The Neumann gap of a polyomino of 19 squares

· · · A B ·
C D E F G H
I J · K · ·
L M N O · ·
P Q R S · ·

With ∂ψ/∂n = 0 on the boundary of these 19 unit squares, the continuum −∇² has λ₁ = 0. Bound λ₂. Where does the comparison with a graph lose?

Bounds are rounded outwards (lower ones down, upper ones up). Widths come from the printed bounds.

Let m be the mean of ψ on a square. Over adjacent pairs, Σ(m − m′)² ≤ ∫|∇ψ|², and the variance within the squares is at most ∫|∇ψ|²/π². Adding the variances between and within them gives 1/λ₂ ≤ 1/a + 1/π², where a is the gap of the squares' graph Laplacian.

Dropping BG, CI, EF, IL, LP, MQ and OS leaves a tree. Join every pair of squares by its path. By Cauchy–Schwarz, 19/a is at most the largest total length of the paths through one link.

link | smaller side | sizes | each side's summed distances to it | total length
NO | ABFGHKO | 7, 12 | 17, 27 | 7×12 + 12×17 + 7×27 = 477
KO | ABFGHK | 6, 13 | 11, 39 | 6×13 + 13×11 + 6×39 = 455
MN | CDEIJLM | 7, 12 | 12, 32 | 7×12 + 12×12 + 7×32 = 452
FK | ABFGH | 5, 14 | 6, 52 | 5×14 + 14×6 + 5×52 = 414
JM | CDEIJ | 5, 14 | 6, 45 | 5×14 + 14×6 + 5×45 = 379
NR | PQRS | 4, 15 | 4, 43 | 4×15 + 15×4 + 4×43 = 292
DJ | CDE | 3, 16 | 2, 60 | 3×16 + 16×2 + 3×60 = 260
AF | AB | 2, 17 | 1, 69 | 2×17 + 17×1 + 2×69 = 189
FG | GH | 2, 17 | 1, 69 | 2×17 + 17×1 + 2×69 = 189
QR | PQ | 2, 17 | 1, 59 | 2×17 + 17×1 + 2×59 = 169
AB | B | 1, 18 | 0, 86 | 18 + 86 = 104
GH | H | 1, 18 | 0, 86 | 18 + 86 = 104
CD | C | 1, 18 | 0, 77 | 18 + 77 = 95
DE | E | 1, 18 | 0, 77 | 18 + 77 = 95
PQ | P | 1, 18 | 0, 76 | 18 + 76 = 94
IJ | I | 1, 18 | 0, 64 | 18 + 64 = 82
RS | S | 1, 18 | 0, 61 | 18 + 61 = 79
LM | L | 1, 18 | 0, 55 | 18 + 55 = 73

So a ≥ 19/477 and λ₂ ≥ 0.0396. The full Laplacian has the diagonal (2, 2, 2, 3, 2, 4, 3, 1, 3, 3, 2, 3, 4, 3, 3, 2, 3, 3, 2). With 0.163 taken off it, the pivots are 1.84, 1.29, 1.84, 2.29, 1.40, 2.35, 1.20, 0.0063, 0.951, −14.3, 11.1, 2.20, 2.49, 2.44, 2.37, 1.21, 1.02, 0.841, 0.0069. Only J's is negative, so a > 0.163 and λ₂ ≥ 0.160. From above, try a bilinear ψ with these corner values:

  ·   ·   ·  17  18  19   ·
 −7  −6   0  11  17  20  23
 −8  −7  −2   7  11  21  23
−10  −9  −8  −2   0   ·   ·
−12 −11  −9  −7  −5   ·   ·
−12 −12 −10  −8  −7   ·   ·

Summed from A to S, ∫|∇ψ|² = (172 + 28 + 12 + 196 + 658 + 304 + 340 + 40 + 30 + 166 + 658 + 30 + 28 + 166 + 174 + 4 + 30 + 30 + 28)/6 = 1547/3, ∫ψ² = (9010 + 12334 + 1770 + 604 + 904 + 4912 + 10870 + 17050 + 2616 + 1600 + 904 + 3984 + 3094 + 1600 + 528 + 4972 + 3984 + 2616 + 1654)/36 = 42503/18 and ∫ψ = −1/4. Without its mean, ψ gives λ₂ ≤ 0.219. On triangles of diameter h, Crouzeix–Raviart elements with Liu's correction, and conforming linear ones, give these lower and upper bounds:

h | edges | lower | upper | width/upper | time
1 | 127 | 0.171 | 0.220 | 22% | 7 ms
1/2 | 482 | 0.184 | 0.204 | 9.8% | 20 ms
1/4 | 1876 | 0.1900 | 0.1973 | 3.7% | 30 ms
1/8 | 7400 | 0.1921 | 0.1950 | 1.5% | 0.2 s (also bounding λ₃ to λ₆)

Test each step on an accurate normalized trial state, of energy 0.1936 (uncertified). Its Σ(m − m′)² is 0.1623, which is 84% of that energy. Its means carry 98.5% of the norm, and their Rayleigh quotient on the graph is 0.165, against a ≈ 0.163. The largest jumps in m are 0.16 at KO, 0.15 at DE, 0.15 at EF and 0.15 at FK.